Two coupled potential curves

(a) A particle on the line with two internal states has H = −d²/dx² + [[V₁, C], [C, V₂]] (ħ²/2m = 1), with V₁ = x² + 4x, V₂ = x² and C = 3. Enclose its lowest energy E₀.
(b) As in (a), with V₂ = x² + 1.

Bounds are rounded outwards (lower ones down, upper ones up). Gaps and percentages come from the rounded numbers as printed.

(a) Each channel obeys −d²/dx² ≥ W′ − W² with a W of its own. So with Uᵢ = Vᵢ + Wᵢ′ − Wᵢ², H ≥ E if U₁ > E and (U₁ − E)(U₂ − E) ≥ C² everywhere.

The uncoupled oscillators' W₁ = x + 2 and W₂ = x give the constants −3 and 1, so E₀ ≥ −1 − √(2² + 9) = −1 − √13 > −4.606.

Take W₁ = W₂ = 3x/4 + 5/4, and E = −13/3. Then
  U₁ − E = 7x²/16 + 17x/8 + 169/48 = (7/16)(x + 17/7)² + 79/84
  U₂ − E = 7x²/16 − 15x/8 + 169/48
  (U₁ − E)(U₂ − E) − C² = 49x⁴/256 + 7x³/64 − 347x²/384 + 169x/192 + 7825/2304 = (49/256)(x² + 2x/7 − 3)² + (11/48)(x + 29/11)² + 8/99
so E₀ ≥ −13/3 > −4.334.

Upper bound. Put exp(−a(x − bᵢ)²/2) in channel i, with overlap exp(−a(b₁ − b₂)²/4). For a = 1, b₁ = −9/5 and b₂ = −7/5, the channels' energies are 1/2 + 1/2 − 99/25 = −74/25 and 1/2 + 1/2 + 49/25 = 74/25, and their coupling is 3e^(−1/25). So E₀ ≤ −√((74/25)² + 9e^(−2/25)) < −4.131.

So −4.334 ≤ E₀ ≤ −4.131, a gap of 22% of the height above the lower adiabatic curve's minimum (0.910). Numerically (uncertified) E₀ ≈ −4.1370. On the same scale the lower bounds −4.606 and −4.334 miss it by 52% and 22%, and the upper by 0.66%.

(b) The uncoupled oscillators' W₁ = x + 2 and W₂ = x give the constants −3 and 2, so E₀ ≥ −1/2 − √((5/2)² + 9) = −1/2 − √61/2 > −4.406.

Take W₁ = W₂ = 3x/4 + 11/8, and E = −17/4. Then
  U₁ − E = 7x²/16 + 31x/16 + 199/64 = (7/16)(x + 31/14)² + 27/28
  U₂ − E = 7x²/16 − 33x/16 + 263/64
  (U₁ − E)(U₂ − E) − C² = 49x⁴/256 − 7x³/128 − 429x²/512 + 793x/512 + 15473/4096 = (49/256)(x² − x/7 − 13/4)² + (103/256)(x + 351/206)² + 61993/105472
so E₀ ≥ −17/4 = −4.25.

For a = 1, b₁ = −9/5 and b₂ = −7/5, the channels' energies are 1/2 + 1/2 − 99/25 = −74/25 and 1/2 + 1/2 + 74/25 = 99/25, and their coupling is 3e^(−1/25). So E₀ ≤ 1/2 − √((173/50)² + 9e^(−2/25)) < −4.003.

So −4.250 ≤ E₀ ≤ −4.003, a gap of 26% of the height above the lower adiabatic curve's minimum (0.933). Numerically (uncertified) E₀ ≈ −4.0073. On the same scale the lower bounds −4.406 and −4.250 miss it by 43% and 26%, and the upper by 0.46%.